A Landau-level droplet of five spin-polarized fermions at L = 27 with second-level Coulomb repulsion: bounds from smaller clusters

Five spin-polarized fermions in the plane are restricted to one Landau level, with orbitals of angular momentum 0, 1, 2, … and total angular momentum L = 27, which leaves 119 states. A pair of relative angular momentum m (odd) has the energy V_m = [(2m − 1)!!/(2m)!!] (8m − 3)(8m − 11)/[16(2m − 1)(2m − 3)], which is 1/r in the n = 1 level, scaled. Bound the least interaction energy E.

Bounds are rounded outwards (lower ones down, upper ones up), the certificate's constant down, and the first term of each S(x) up. Gaps come from the printed numbers.

The energy is Σ V_m n_m, where n_m ≥ 0 is the mean number of pairs with that m, so conditions on the n_m bound it from below. The m of the 10 pairs sum to 5/2 times the part of L that isn't in the centre of mass, so Σ m n_m ≤ 5·27/2 = 67.5, a mean m ≤ 27/4. The optimum, on the convex hull of V_m, is n₅ = 1.25 and n₇ = 8.75, with V₅ = 1073/4096 and V₇ ≈ 0.2184, so E ≥ 1.25·(1073/4096) + 8.75·0.2184 → 2.23.

The guiding-centre structure factor at wave number √x is a mean square. Averaged over directions, that says S(x) = 2.5 exp(x/2) + Σ n_m L_m(x) ≥ 0, with Laguerre's L_m. With the first term rounded up, that optimum has S(0.5) ≈ 3.22 + 1.25·(−0.446) + 8.75·(−0.518) ≈ −1.9. Imposing it at 19 points up to x = 5 gives 2.47, at n₁ ≈ 0.532, n₅ ≈ 7.01 and n₁₃ ≈ 2.45 (rounded afterwards). The rounded certificate is V_m ≥ 0.4162 − 0.0183 m + 0.141 L_m(0.5) for m = 1, 3, …, 27, so E ≥ 10·0.4162 − 0.0183·67.5 − 0.141·3.22 ≥ 2.47.

Clusters give another bound. Let e_k(M) be the least energy of k particles with angular momentum M. Any k of the five have the same energy per pair as the whole, and a mean internal M ≤ 27(k − 1)/4, so the lower convex hull of e_k over all M ≤ 27 bounds that energy. Only M near the mean are listed, but the hull also takes in the others, bounded by diagonalization or by the hull for k − 1.
k = 3, mean M ≤ 27/2: for M = 9 to 18, e₃ ≥ 0.8801, 0.8801, 0.8495, 0.7437, 0.7437, 0.7316, 0.6518, 0.6518, 0.6419, 0.5885. The hull rests on M = 12 and 15, so E ≥ (10/3)·[(1/2)·0.7437 + (1/2)·0.6518] ≥ 2.32.
k = 4, mean M ≤ 81/4: for M = 16 to 25, e₄ ≥ 1.7238, 1.6782, 1.5858, 1.5858, 1.5417, 1.5102, 1.4134, 1.4134, 1.388, 1.3693. The hull rests on M = 18 and 22, so E ≥ (10/6)·[(7/16)·1.5858 + (9/16)·1.4134] ≥ 2.48.

From above, the best single configuration, in the orbitals 1, 5, 6, 7, 8, has n₁, n₃, …, n₁₅ ≈ 1.91, 1.32, 1.94, 1.53, 0.82, 1.06, 1.02, 0.39 and, from all its unrounded n_m, E ≤ 2.77. Diagonalization gives 1.18, 1.34, 2.58, 1.68, 1.00, 0.87, 0.77, 0.43 and E ≤ 2.62.
bound | largest matrix | E ≥ | gap/2.62 | time
pairs | 1 | 2.23 | 15% | –
pairs and S(x) | 1 | 2.47 | 5.7% | 5 ms
k = 3 | 27 | 2.32 | 11% | 10 ms
k = 4 | 120 | 2.48 | 5.3% | 30 ms

For L = 24 to 29, the best of these methods, rerun at each L, put E in [2.64, 2.78], [2.58, 2.70], [2.53, 2.68], [2.48, 2.62], [2.42, 2.57], [2.38, 2.54].